Flux 0 or π in the Hubbard model on the zigzag ladder

Spin-½ electrons move on an infinite one-dimensional lattice. The bonds are of two types:
  α (first neighbours): j–(j+1), with t = 1
  β (second neighbours): j–(j+2), with t = 0.3
Each site has four bonds.

  H = −Σ_bonds t T_ij + Σ_sites U d_i,

with T_ij = Σ_σ (c†_iσ c_jσ + h.c.), n_i = n_i↑ + n_i↓ and d_i = n_i↑ n_i↓. Here U = 6. In a second model t has the opposite sign on j–(j+2), in every cell. Which has the lower ground-state energy per site e, at n = 1/3, 1/2, 1, 4/3 and 3/2 electrons per site?

Bounds are rounded outwards (lower ones down, upper ones up). Gaps come from the printed numbers.

Only the product of signs around a ring matters. The mean diagonal element of the k-th power of the matrix −t_ij sums closed walks of k steps. For k = 2 to 5 it is 2.18, −1.8, 8.2086 and −13.62 in the first model, and 2.18, 1.8, 8.2086 and 13.62 in the second, so rings of three sites tell them apart.

Lower bounds come from Anderson's argument. In a symmetry-averaged state equivalent terms have equal means, so one cell of H − μ Σ n_i has the same mean as any cluster operator h with the same total coefficient for each type of term. That mean is at least the lowest level of h over all particle numbers. In the second model the symmetries may change signs of c, so within a type a hopping on a reversed bond counts with a minus sign. The coefficients are optimized on the sites 0 1 2 3, and then on 0 1 2 3 4 5 6 7, there with T_ij and S_i·S_j allowed on further pairs (S_i the spin at i), in 8 s a point. Upper bounds are from matrix-product states of bond dimension up to 56. The gap between the two is given relative to the energy that the upper bound gains over uncorrelated sites, filled at random so as to minimize just the on-site terms.

For the first model at n = 1, with sites numbered from 1 as listed, the coefficients on four sites, at μ = 4.13, round to
  h = −0.5(T_12 + T_34)/2 − 0.5 T_23 − 0.3(T_13 + T_24)/2 + 0.39(d_1 + d_4)/2 + 5.61(d_2 + d_3)/2 − 0.48(n_1 + n_4)/2 − 3.65(n_2 + n_3)/2.
With 0, 1, 2, … electrons the lowest levels are about 0.00, −2.40, −4.14, −4.40, −4.622, −4.617, −4.597, −3.75, −2.26. The proved minimum gives e ≥ −4.6221 + 4.13 = −0.4921. A separate certificate, not shown, has less rounded coefficients, and its own minimum over all particle numbers gives −0.4920.

For the second, the coefficients on four sites, at μ = 2.5, round to
  h = −0.5(T_12 + T_34)/2 − 0.5 T_23 + 0.3(T_13 + T_24)/2 + 0.39(d_1 + d_4)/2 + 5.61(d_2 + d_3)/2 − 0.22(n_1 + n_4)/2 − 2.28(n_2 + n_3)/2.
The levels are about 0.00, −1.65, −2.66, −2.83, −2.992, −2.93, −2.82, −1.24, 1.00. The proved minimum gives e ≥ −2.9921 + 2.5 = −0.4921. A separate certificate with less rounded coefficients gives −0.4920.

The table's other lower bounds, including all those on 8 sites, come from separate certificates that are not shown. Unless stated otherwise, what follows uses the better lower bound in each row.
n | model | lower bound, 4 sites | lower bound, 8 sites | upper bound | uncorrelated sites | gap
1/3 | first | −0.7986 | −0.7460 | −0.7213 | 0 | 3.4%
1/3 | second | −0.4779 | −0.4729 | −0.4686 | 0 | 0.92%
1/2 | first | −1.0859 | −0.9315 | −0.8888 | 0 | 4.8%
1/2 | second | −0.7072 | −0.6533 | −0.6366 | 0 | 2.6%
1 | first | −0.4920 | −0.4321 | −0.4221 | 0 | 2.4%
1 | second | −0.4920 | −0.4321 | −0.4221 | 0 | 2.4%
4/3 | first | 1.2598 | 1.3241 | 1.3433 | 2.0000 | 2.9%
4/3 | second | 0.9682 | 1.0723 | 1.1087 | 2.0000 | 4.1%
3/2 | first | 2.2928 | 2.3467 | 2.3634 | 3.0000 | 2.6%
3/2 | second | 1.9141 | 2.0685 | 2.1112 | 3.0000 | 4.8%

The second energy minus the first lies, at
  n = 1/3: between −0.4729 + 0.7213 = 0.2484 and −0.4686 + 0.7460 = 0.2774, so the first model is lower.
  n = 1/2: between −0.6533 + 0.8888 = 0.2355 and −0.6366 + 0.9315 = 0.2949, so the first model is lower.
  n = 1: between −0.4321 + 0.4221 = −0.01 and −0.4221 + 0.4321 = 0.01, so these bounds do not decide. The energies are in fact equal: up to signs of c the second model reverses every t, and so does particle–hole conjugation.
  n = 4/3: between 1.0723 − 1.3433 = −0.271 and 1.1087 − 1.3241 = −0.2154, so the second model is lower.
  n = 3/2: between 2.0685 − 2.3634 = −0.2949 and 2.1112 − 2.3467 = −0.2355, so the second model is lower.
The 4-site bounds already decide n = 1/3, 1/2, 4/3 and 3/2. By continuity the two energies cross between n = 1/2 and 4/3.